12 repelling beads joined by 11 springs into a tree

Classical beads a to l move in a plane. Each of the springs ab, bc, bd, be, bf, bg, bh, bi, bj, bk, bl has the energy r²/2, and each of the 66 pairs of beads adds 1/r², r being their distance. Springs can cross. Enclose the lowest energy E₀.

Bounds are rounded outwards (lower ones down, upper ones up), the best c down, and energies in other dimensions up. Unless stated otherwise, gaps come from the printed bounds.

For any w > 0, 1/r² ≥ m(w) − wr²/2 with m = √(2w), and equality at w = 2/r⁴. Giving each pair a weight w leaves Σ m(w) plus a quadratic form in the positions, with the matrix Ω = L − L(w), where L is the springs' graph Laplacian and L(w) that of the weights. So Ω ⪰ 0 proves E₀ ≥ Σ m(w).

Equal weights. The degrees are 1, 11, 1, 1, 1, 1, 1, 1, 1, 1, 1, 1, and det(λ − L) = λ(λ − 1)¹⁰(λ − 12). Its lowest nonzero root, 1, must cover the eigenvalue 12w of L(w), so w = 0.08333 (rounded down) and E₀ ≥ 26.94.

Paths. There are 11, 55 pairs at graph distances D = 1, 2. Try w = c/D⁴. By Cauchy–Schwarz a pair's r² is at most D times the sum of r² along a shortest path, so it loads each spring there by c/D³, shared equally among such paths. The loads, divided by c, are
ab bc bd be bf bg bh bi bj bk bl: 1 + 10/8 = 2.25
Loads up to 1 keep Ω ⪰ 0, so c ≈ 0.4444. The unrounded c gives m ≈ 0.9428, 0.2357 and E₀ ≥ 23.33. Testing Ω directly allows c = 0.5925, for 26.94.

Free weights. E is convex in the Gram matrix of the beads, so its minimum in 11 dimensions is easy to find, and its unrounded distances give the best w, here rounded down.
pairs | D | r | w | m | r in 2D
ab bc bd be bf bg bh bi bj bk bl | 1 | 1.600 | 0.305 | 0.7810 | 1.12–2.16
ac ad ae af ag ah ai aj ak al cd ce cf cg ch ci cj ck cl de df dg dh di dj dk dl ef eg eh ei ej ek el fg fh fi fj fk fl gh gi gj gk gl hi hj hk hl ij ik il jk jl kl | 2 | 2.372 | 0.0631 | 0.3552 | 1.22–4.23
Ω has the diagonal 0.064, 7.645, 0.064, 0.064, 0.064, 0.064, 0.064, 0.064, 0.064, 0.064, 0.064, 0.064, and exact elimination finds only the positive pivots 0.06, 0.1, 0.0008, 0.0008, 0.0008, 0.0008, 0.0008, 0.0007, 0.0007, 0.0006, 0.0005. So E₀ ≥ 28.12. Weights of 14 digits (<0.01 s) give 28.14, and with the best of 150 descents in 2D,
28.14 ≤ E₀ ≤ 36.27.

Relative to the upper bound, the gap is 26% with equal weights, 36% with paths, 26% with the best c and 22% with free weights. The relaxed optimum spans 10 dimensions (numerically), with Σx² = 2.81, 2.81, 2.81, 2.81, 2.81, 2.81, 2.81, 2.81, 2.81, 2.81 along its principal axes. The trial has Σx² = 18.9, 17.4. Of the gap, from unrounded values, under 0.1% is the quadratic form Ω, and the tangents lose over 99.9%, led by the rows of ac (82.7%) and ab (17.3%). The best energies found in 1D (66.47) and in 3D (30.70) obey the same bound.